Freezing one spin at a time: a lower bound for a 13-site piece of the square lattice in the Hubbard model

The sites, with one orbital each, lie on a square grid:

 1   2   3   4
 5   6   7   8
 9  10  11
12  13

The 18 nearest-neighbour bonds are 1–2–3–4, 5–6–7–8, 9–10–11, 12–13, 1–5, 2–6, 3–7, 4–8, 5–9, 6–10, 7–11, 9–12 and 10–13. The Hamiltonian is H = −Σ tᵢⱼhᵢⱼ + U Σ nᵢ↑nᵢ↓, where hᵢⱼ = Σσ (c†ᵢσ cⱼσ + h.c.) hops along a bond. The hopping tᵢⱼ is 0.5 on the diagonals 1–6, 2–5, 2–7, 3–6, 3–8, 4–7, 5–10, 6–9, 6–11, 7–10, 8–11, 9–13, 10–12 and 11–13, and 1 on the other bonds, with U = 2.

We bound E₀, the lowest energy of this finite lattice model with 10 electrons, from below using only 13×13 matrices.

Bounds are rounded outwards (lower ones down, upper ones up), unless marked “about”. Gaps and percentages come from the printed numbers.

The one-electron levels are −4.212, −2.578, −1.951, −0.788, −0.191, 0.108, 0.662, 1.204, 1.250, 1.397, 1.513, 1.710 and 1.875, so 10 free electrons close a shell below a gap of 0.299. Minimizing the one-body part and the interaction separately gives about −19.44. From above, the best determinant found, which breaks spin symmetry with |n↑ − n↓| up to 0.30, gives −15.532 and a matrix-product state of bond dimension 200 gives E₀ ≤ −16.121, a correlation energy of 0.589.

Every multiplet has a state with five electrons of each spin. Write H = H↑ + H↓, where H↑ has the up spins' one-body terms and half of the interaction. The down electrons don't move in H↑ (a Falicov–Kimball model), so its minimum is found by freezing them on five sites, raising those by 1, and filling the lowest five levels. H↓ has the same minimum. There are 1,287 patterns, in 661 symmetry classes, and all were bounded in interval arithmetic in 0.02 s. These are the lowest eight and the highest two. A bond is cut if just one of its ends holds a frozen electron.

frozen on | equivalent patterns | nearest-neighbour bonds cut | moving electrons there | energy ≥
{1, 6, 7, 8, 10} | 2 | 10 | 1.10 | −8.4058
{1, 6, 7, 8, 13} | 2 | 10 | 1.07 | −8.3915
{1, 3, 6, 8, 10} | 2 | 13 | 1.11 | −8.3724
{1, 3, 6, 7, 10} | 2 | 11 | 1.14 | −8.3681
{1, 4, 6, 7, 10} | 2 | 12 | 1.13 | −8.3657
{1, 7, 8, 10, 13} | 1 | 10 | 1.10 | −8.3645
{1, 3, 6, 7, 8} | 2 | 9 | 1.14 | −8.3629
{1, 6, 8, 10, 12} | 2 | 12 | 1.10 | −8.3614
{4, 5, 8, 9, 11} | 2 | 8 | 1.37 | −7.8929
{2, 3, 5, 9, 11} | 1 | 10 | 1.50 | −7.8634

With {1, 6, 7, 8, 10} frozen, the filled levels are −3.731, −2.333, −1.585, −0.659 and −0.099, and the next is 0.619. Before rounding, the filled levels add up to the table's first energy, so E₀ ≥ 2×(−8.4058) = −16.8116. That closes 79% of the distance from −19.44 to the upper bound and leaves 117% of the correlation energy.

Nothing yet makes the frozen and the moving electrons share one density, as the two spins do at Sᶻ = 0 in any multiplet. Adding Σ wᵢ(nᵢ↑ − nᵢ↓) to H↑ and subtracting it from H↓ leaves H unchanged, and keeps the halves mirror images. A moving electron now pays wᵢ and a frozen one −wᵢ. The table gives mean densities per spin and site for the pattern above, each rounded on its own, and tuned values of w, with w₁ = 0.

equivalent sites | frozen | moving | trial state | w
1 | 1 | 0.17 | 0.30 | 0
2, 5 | 0 | 0.54 | 0.44 | 0.08
3, 9 | 0 | 0.43 | 0.40 | 0.06
4, 12 | 0 | 0.49 | 0.42 | 0.06
6 | 1 | 0.23 | 0.31 | 0.01
7, 10 | 1 | 0.24 | 0.34 | 0.04
8, 13 | 1/2 | 0.32 | 0.40 | 0.03
11 | 0 | 0.56 | 0.40 | 0.11

lowest patterns now | bonds cut | filled levels' sum ≥ | Σw over the pattern | energy ≥
{3, 8, 10, 11, 12} | 11 | −7.9328 | 0.3 | −8.2328
{1, 3, 8, 9, 11} | 12 | −7.9688 | 0.26 | −8.2288
{2, 3, 8, 11, 12} | 10 | −7.8886 | 0.34 | −8.2286
{1, 6, 7, 8, 10} | 10 | −8.1074 | 0.12 | −8.2274
{1, 3, 6, 8, 11} | 13 | −8.0165 | 0.21 | −8.2265
{1, 4, 6, 7, 10} | 12 | −8.0754 | 0.15 | −8.2254

So E₀ ≥ 2×(−8.2328) = −16.4656, and the gap shrinks by 50%, to 59% of the correlation energy. For other U and electron numbers N the same steps give:

U | N | a lowest pattern at w = 0 | bonds cut | E₀ ≥ | with tuned w | E₀ ≤ (determinant)
−4 | 10 | {2, 4, 5, 11, 12} | 12 | −31.478 | −30.973 | −28.518
0.5 | 10 | {1, 6, 7, 8, 10} | 10 | −18.694 | −18.533 | −18.453
4 | 10 | {1, 6, 7, 8, 13} | 10 | −15.004 | −14.635 | −12.301
8 | 10 | {1, 6, 7, 8, 13} | 10 | −12.888 | −12.566 | −8.982
16 | 10 | {4, 6, 8, 10, 12} | 10 | −11.072 | −10.872 | −6.799
2 | 4 | {1, 11} | 4 | −13.398 | −13.034 | −12.879
2 | 6 | {4, 11, 12} | 6 | −16.626 | −16.357 | −16.068
2 | 8 | {1, 2, 8, 13} | 7 | −17.368 | −17.100 | −16.548
2 | 12 | {2, 4, 5, 7, 10, 12} | 18 | −15.180 | −14.726 | −13.569
2 | 14 | {2, 3, 5, 6, 7, 10, 11} | 7 | −12.060 | −11.486 | −10.252
2 | 16 | {2, 3, 5, 6, 7, 9, 10, 11} | 6 | −8.127 | −7.146 | −5.784